Order of two Bloch levels at M in a tetragonal lattice with space group P4/mmm

A particle in the infinite continuum has H = −∇² + V, with

V = −0.1 C₁ − 0.2 C₂
C₁ = cos x + cos y
C₂ = cos x cos z + cos y cos z

The coordinates are the phases bᵢ·r of the cell's reciprocal basis, so ∇² = ∂x² + ∂y² + 0.75∂z², with energies in units of ħ²b₁²/2m. Reciprocal vectors G = (h, j, l) have integer entries, and |G|² = h² + j² + 0.75l².

At Bloch vector k = (1/2, 1/2, 0), sector A is even under (x, y, z) → (−y, −x, z) and (y, x, −z), and odd under (−x, y, z). Sector B is even under (−x, y, z), (y, x, z) and (x, y, −z). Bound their lowest levels, E_A and E_B, and Δ = E_B − E_A.

Bounds are rounded outwards (lower ones down, upper ones up). Percentages and bounds on Δ come from the printed numbers.

Term by term, V ≥ v = −(0.1×2 + 0.2×2) = −0.6.

Sector A has symmetrized waves of kinetic energy 0.5, 1.25, 2.5, …, of which six are needed.

function | kinetic energy t | mean square
f₁ = sin(x/2) sin(y/2) | 0.5 | 1/4
f₂ = sin(x/2) sin(y/2) cos z | 1.25 | 1/8
f₃ = sin(3x/2) sin(y/2) + sin(x/2) sin(3y/2) | 2.5 | 1/2
f₄ = sin(3x/2) sin(y/2) cos z + sin(x/2) sin(3y/2) cos z | 3.25 | 1/4
f₅ = sin(x/2) sin(y/2) cos 2z | 3.5 | 1/8
f₆ = sin(3x/2) sin(y/2) cos 2z + sin(x/2) sin(3y/2) cos 2z | 5.5 | 1/4

C₁f₁ = −f₁ + (1/2) f₃
C₂f₁ = −f₂ + (1/2) f₄
Vf₁ = 0.1 f₁ + 0.2 f₂ − 0.05 f₃ − 0.1 f₄
C₁f₂ = −f₂ + (1/2) f₄
C₂f₂ = −(1/2) f₁ + (1/4) f₃ − (1/2) f₅ + (1/4) f₆
Vf₂ = 0.1 f₁ + 0.1 f₂ − 0.05 f₃ − 0.05 f₄ + 0.1 f₅ − 0.05 f₆

So f₁ has energy θ = 0.5 + 0.1 = 0.6, and squared couplings (after normalization) w₂ = 0.2²/2 = 0.02, w₃ = 0.05²×2 = 0.005 and w₄ = 0.1² = 0.01. Orthogonal to f₁ and f₂, H ≥ t + v ≥ 2.5 − 0.6 = 1.9. So E = 0.568 is a lower bound if the Schur complement of H − E on f₁ and f₂ is nonnegative. Each other function lowers that by at most the product of its couplings over t + v − E, which leaves 1/4 × [[a, b], [b, c]], with
a = 0.032 − 0.005/1.332 − 0.01/2.082 ≥ 0.0234
c = 0.391 − 0.005/1.332 − 0.0025/2.082 − 0.005/2.332 − 0.0025/4.332 ≥ 0.3833
|b| = |0.1 − 0.005/1.332 − 0.005/2.082| ≤ 0.0939
As a > 0 and ac ≥ b², E_A ≥ 0.568. From above, f₁ + u f₂ has energy (0.6 + 0.2 u + 0.675 u²)/(1 + 0.5 u²), and u = −0.26 gives E_A ≤ 0.575.

Sector B starts at t = 0.5, 1.25, 2.5, …, of which six are needed.

function | t | mean square
g₁ = cos(x/2) cos(y/2) | 0.5 | 1/4
g₂ = cos(x/2) cos(y/2) cos z | 1.25 | 1/8
g₃ = cos(3x/2) cos(y/2) + cos(x/2) cos(3y/2) | 2.5 | 1/2
g₄ = cos(3x/2) cos(y/2) cos z + cos(x/2) cos(3y/2) cos z | 3.25 | 1/4
g₅ = cos(x/2) cos(y/2) cos 2z | 3.5 | 1/8
g₆ = cos(3x/2) cos(y/2) cos 2z + cos(x/2) cos(3y/2) cos 2z | 5.5 | 1/4

C₁g₁ = g₁ + (1/2) g₃
C₂g₁ = g₂ + (1/2) g₄
Vg₁ = −0.1 g₁ − 0.2 g₂ − 0.05 g₃ − 0.1 g₄
C₁g₂ = g₂ + (1/2) g₄
C₂g₂ = (1/2) g₁ + (1/4) g₃ + (1/2) g₅ + (1/4) g₆
Vg₂ = −0.1 g₁ − 0.1 g₂ − 0.05 g₃ − 0.05 g₄ − 0.1 g₅ − 0.05 g₆

Here θ = 0.5 − 0.1 = 0.4, and w₂ = 0.2²/2 = 0.02, w₃ = 0.05²×2 = 0.005 and w₄ = 0.1² = 0.01. Keeping g₁ and g₂, with E = 0.3635 below 2.5 − 0.6:
a = 0.0365 − 0.005/1.5365 − 0.01/2.2865 ≥ 0.02887
c = 0.39325 − 0.005/1.5365 − 0.0025/2.2865 − 0.005/2.5365 − 0.0025/4.5365 ≥ 0.38638
|b| = |−0.1 − 0.005/1.5365 − 0.005/2.2865| ≤ 0.10545
As a > 0 and ac ≥ b², E_B ≥ 0.3635. From above, g₁ + u g₂ has energy (0.4 − 0.2 u + 0.575 u²)/(1 + 0.5 u²), and u = 0.26 gives E_B ≤ 0.3743.

So far −0.2115 ≤ Δ ≤ −0.1937, which already puts B lower. Now let P project on a sector's n functions of least kinetic energy, listed above or not. Ritz's upper bound ignores the rest. Schur's lower bound keeps the couplings to them, but lowers V to −0.6 among them. Aronszajn's lowers W = V + 0.6 ≥ 0 to WP(PWP)⁻¹PW, and also bounds the second level, which Temple's inequality needs.

sector | n | Ritz (upper) | Schur | Aronszajn | Temple | (upper − best lower)/splitting | time
A | 1 | 0.60 | 0.47 | 0.48 | 0.40 | 59% | 4 ms
A | 3 | 0.5729 | 0.5692 | 0.5693 | 0.5631 | 1.8% | 4 ms
A | 7 | 0.570122 | 0.570075 | 0.570075 | 0.569857 | 0.023% | 4 ms
A | 16 | 0.57008129 | 0.57008127 | 0.57008127 | 0.57008118 | 9.8×10⁻⁶% | 4 ms
B | 1 | 0.400 | 0.330 | 0.337 | 0.298 | 31% | 3 ms
B | 3 | 0.3706 | 0.3646 | 0.3648 | 0.3533 | 2.8% | 4 ms
B | 7 | 0.365737 | 0.365670 | 0.365671 | 0.365339 | 0.032% | 4 ms
B | 16 | 0.36567685 | 0.36567682 | 0.36567682 | 0.36567665 | 1.5×10⁻⁵% | 5 ms

Hence −0.20440447 ≤ Δ ≤ −0.20440442, and B is lower. Among all the levels at this k (uncertified), E_A is band 4 and E_B is band 1.

First-order perturbation theory gives Δ = −0.2. Second order gives 0.6 − 0.02/0.75 − 0.005/2 − 0.01/2.75 ≈ 0.567197 for A, which is provably too low, by about 1.4% of |Δ|. For B it gives 0.4 − 0.02/0.75 − 0.005/2 − 0.01/2.75 ≈ 0.367197, which is provably too high, by about 0.74% of |Δ|.

Against E_B ≈ 0.36567683 (from a more precise calculation), at n = 7 the Ritz value, 0.36573694, is 0.00006011 too high and the Schur bound, 0.36567061, is 0.00000622 too low. The omitted part of the state has mean kinetic energy 5.7 and mean potential −0.12 (uncertified), where the bound assumes −0.6. Giving every omitted function the least of their kinetic energies, 5.5, makes the Schur bound 0.36566690, which multiplies its error by 1.6.